Testing the harmonic approximation for a quadratic-plus-sextic potential in three dimensions

(a) A particle in three dimensions has H = −∇² + V with V = 2r⁶ + r²/4 (ħ²/2m = 1). E₀ is its lowest energy. Let C be the estimate of E₀ from the harmonic approximation at the minimum of V. Prove or refute the claim E₀ ≥ C.
(b) As in (a), with V = 2r⁶ + 9r².

Bounds are rounded outwards (lower ones down, upper ones up). Gaps and percentages come from the rounded numbers as printed.

(a) The ground state has no node, so work among radial states. Here ∇²ψ = ψ″ + 2ψ′/r, with weight r².

V is least at r = 0, where V ≈ (1/4)r², a 3-dimensional oscillator. So C = 3(1/2) = 3/2 = 1.5.

For real W(r), integrating ‖ψ′ + Wψ‖² by parts gives H = A†A + U, with A = d/dr + W and U = V + div W − W², where div W = W′ + 2W/r (it is enough to treat ψ that vanish near r = 0). As A†A ≥ 0, E₀ ≥ inf U, and a number lies under U if the difference can be written with no negative term. With W = ar, U = 2r⁶ + (1/4 − a²)r² + 3a, and inf U is largest near a = 1.95. For W = 2r,
  div W = 6 and W² = 4r²
  U = 2r⁶ − 15r²/4 + 6
  U − 4 = 2r⁶ − 15r²/4 + 2 = 2r²(r² − 3/4)² + 3(r² − 13/16)² + 5/256 ≥ 0
so E₀ ≥ 4. That exceeds C, so the claim is true here.

Upper bound. The mean energy of any trial state is at least E₀. The state ψ = e^(−ar²/2) has ⟨rⁿ⁺²⟩/⟨rⁿ⟩ = (n + 3)/(2a), and kinetic energy 3a/2. So ⟨H⟩ = 3a/2 + 105/(4a³) + 3/(8a), which has a minimum near a = 2.72, and a = 3 gives E₀ ≤ 9/2 + 35/36 + 1/8 = 403/72 < 5.60.

A more flexible state does better. Take ψ = (1 + 5r²/4)φ with φ = e^(−15r²/8), so that ψ′/φ = −75r³/16 − 5r/4. Averaging over the normalized φ², ⟨rⁿ⁺²⟩/⟨rⁿ⟩ = 2(n + 3)/15, so ⟨r²⟩ = 2/5, ⟨r⁴⟩ = 4/15, ⟨r⁶⟩ = 56/225, ⟨r⁸⟩ = 112/375 and ⟨r¹⁰⟩ = 2464/5625. Then
  norm = ⟨25r⁴/16 + 5r²/2 + 1⟩ = 5/12 + 1 + 1 = 29/12
  kinetic = ⟨5625r⁶/256 + 375r⁴/32 + 25r²/16⟩ = 175/32 + 25/8 + 5/8 = 295/32
  potential = ⟨25r¹⁰/8 + 5r⁸ + 153r⁶/64 + 5r⁴/8 + r²/4⟩ = 308/225 + 112/75 + 119/200 + 1/6 + 1/10 = 6703/1800
and E₀ ≤ (295/32 + 6703/1800)/(29/12) = 93187/17400 < 5.36.

So 4.00 ≤ E₀ ≤ 5.36, a gap of 26% of the zero-point energy. Numerically (uncertified) E₀ ≈ 5.310. On the same scale the lower bound misses it by 25%, and the upper bounds 5.60 and 5.36 by 5.5% and 0.94%. C = 1.5 lies below the numerical E₀ by 72% of that scale.

(b) V is least at r = 0, where V ≈ 9r², a 3-dimensional oscillator. So C = 3·3 = 9.

With W = ar, U = 2r⁶ + (9 − a²)r² + 3a, and inf U is largest near a = 3.21. For W = 10r/3,
  div W = 10 and W² = 100r²/9
  U = 2r⁶ − 19r²/9 + 10
  U − 73/8 = 2r⁶ − 19r²/9 + 7/8 = 2r²(r² − 1/2)² + 2(r² − 47/72)² + 59/2592 ≥ 0
so E₀ ≥ 73/8 = 9.125. That exceeds C, so the claim is true here.

Upper bound. The state ψ = e^(−ar²/2) has ⟨rⁿ⁺²⟩/⟨rⁿ⟩ = (n + 3)/(2a), and kinetic energy 3a/2. So ⟨H⟩ = 3a/2 + 105/(4a³) + 27/(2a), which has a minimum near a = 3.61, and a = 7/2 gives E₀ ≤ 21/4 + 30/49 + 27/7 = 1905/196 < 9.720.

A more flexible state does better. Take ψ = (1 + 2r²/3)φ with φ = e^(−9r²/4), so that ψ′/φ = −3r³ − 19r/6. Averaging over the normalized φ², ⟨rⁿ⁺²⟩/⟨rⁿ⟩ = (n + 3)/9, so ⟨r²⟩ = 1/3, ⟨r⁴⟩ = 5/27, ⟨r⁶⟩ = 35/243, ⟨r⁸⟩ = 35/243 and ⟨r¹⁰⟩ = 385/2187. Then
  norm = ⟨4r⁴/9 + 4r²/3 + 1⟩ = 20/243 + 4/9 + 1 = 371/243
  kinetic = ⟨9r⁶ + 19r⁴ + 361r²/36⟩ = 35/27 + 95/27 + 361/108 = 881/108
  potential = ⟨8r¹⁰/9 + 8r⁸/3 + 6r⁶ + 12r⁴ + 9r²⟩ = 3080/19683 + 280/729 + 70/81 + 20/9 + 3 = 130439/19683
and E₀ ≤ (881/108 + 130439/19683)/(371/243) < 9.684.

So 9.125 ≤ E₀ ≤ 9.684, a gap of 5.8% of the zero-point energy. Numerically (uncertified) E₀ ≈ 9.6747. On the same scale the lower bound misses it by 5.7%, and the upper bounds 9.720 and 9.684 by 0.47% and 0.096%. C = 9 lies below the numerical E₀ by 7.0% of that scale.